Sum-rule bounds on the Van Vleck susceptibility of SiCl₂

SiCl₂ lies in the yz plane, with z pointing from Si along the bisector of its two equal bonds. It has Si–Cl = 2.11 Å and ∠ClSiCl = 102°. Ĥ is the Coulomb Hamiltonian of 8 electrons (40 more are frozen) in 8 orbitals: 3b₁² 2a₂² 8b₂² 11a₁² of Hartree–Fock (RHF) in aug-cc-pVDZ, and the 4 virtual combinations spanning their coupled response to a magnetic field along x. Its rounded integrals define a finite-basis problem, not the continuum one. Energies are in Eh, with totals counted from E(RHF) = −1208.015 Eh. The Fock levels are 3b₁ −0.504 (90% on Cl), 2a₂ −0.473 (100% on Cl), 8b₂ −0.459 (100% on Cl), 11a₁ −0.381 (62% on Si), v₁ 0.148, v₂ 0.328, v₃ 0.331 and v₄ 0.471. Percentages are uncertified weights of orbitals on sets of like atoms and, below, of vectors in excitations i → a of the RHF determinant (only the largest are listed).

ψ is the lowest of 468 ¹A₁ states (in C₂v). An excited state n, at ω above it, has strength s = |⟨n|L_x|ψ⟩|², with the electrons' angular momentum taken about the centre of nuclear charge. Bound ξ_xx = ½Σs/ω in atomic units, from the sums m_k = Σsωᵏ, which are expectation values in ψ, and a sharp floor under ω. Bounds are rounded outwards. Widths are taken from the printed bounds; other table entries, intermediate steps and diagnostics use unrounded values.

L_x takes ψ into 432 excited ¹B₂ states, as 35% 8b₂ → v₃, 26% 11a₁ → v₁ and 20% 2a₂ → v₂. The lowest (99% 11a₁ → v₁) has ω ≥ Δ = 0.325. Both ψ and Δ come from an untimed diagonalization, and are then verified. The sums are m₀ = 26.1136, m₁ = 14.1531, m₂ = 8.21220 and m₃ = 5.00742. Putting every ω at Δ gives Unsöld's ξ_xx ≤ ½m₀/Δ = 13.057/0.325 ≈ 40.2. The mean is a₁ = m₁/m₀ = 0.54198, so by convexity ξ_xx ≥ 13.057/0.54198 ≈ 24.0. With the variance b₁² = m₂/m₀ − a₁² ≈ 0.02073, the worst case is a 2×2 matrix with elements a₁, b₁ and a* that has one level at Δ. That needs a* = 0.325 + 0.02073/(0.54198 − 0.325) ≈ 0.421, so ξ_xx ≤ 13.057/(0.54198 − 0.02073/0.4206) ≈ 26.6. From m₃ the true element is a₂ ≈ 0.4859, and 13.057/(0.54198 − 0.02073/0.4859) ≈ 26.14 is a lower bound again. In general the sums through m_2k fix k Lanczos steps, and ξ_xx = ½m₀/(a₁ − b₁²/(a₂ − b₂²/…)). As the derivatives of 1/ω alternate in sign, this is too low when cut off after a_k (Gauss), and too high when closed by the a* that puts a pole at Δ (Radau):
k | a_k | b_k | a* | ξ_xx ≥ | ≤ | width/middle
1 | 0.5420 | 0.1440 | 0.4206 | 24.0 | 26.6 | 10%
2 | 0.4859 | 0.1639 | 0.7360 | 26.14 | 26.34 | 0.76%
3 | 0.8720 | 0.3527 | 1.240 | 26.301 | 26.324 | 0.087%
4 | 1.475 | 0.4350 | 1.131 | 26.3195 | 26.3222 | 0.010%

The 4 steps take 1 ms. At k = 2, Gauss puts the rounded strengths 10.56 at 0.367 and 15.55 at 0.661, and Radau 7.19 at 0.325, 17.36 at 0.606 and 1.56 at 0.833. The uncertified spectrum's main lines are 7.16 at 0.326 (99% 11a₁ → v₁), 15.2 at 0.592 (48% 2a₂ → v₂) and 3.47 at 0.746 (80% 3b₁ → v₄). Radau's pole at Δ gives 42% of its bound, and the real level 42% of ξ_xx. The upper side has 6.1% of the unrounded slack.

For comparison, coupled Hartree–Fock with all electrons and all of aug-cc-pVDZ gives ξ_xx = 43.7 (uncertified).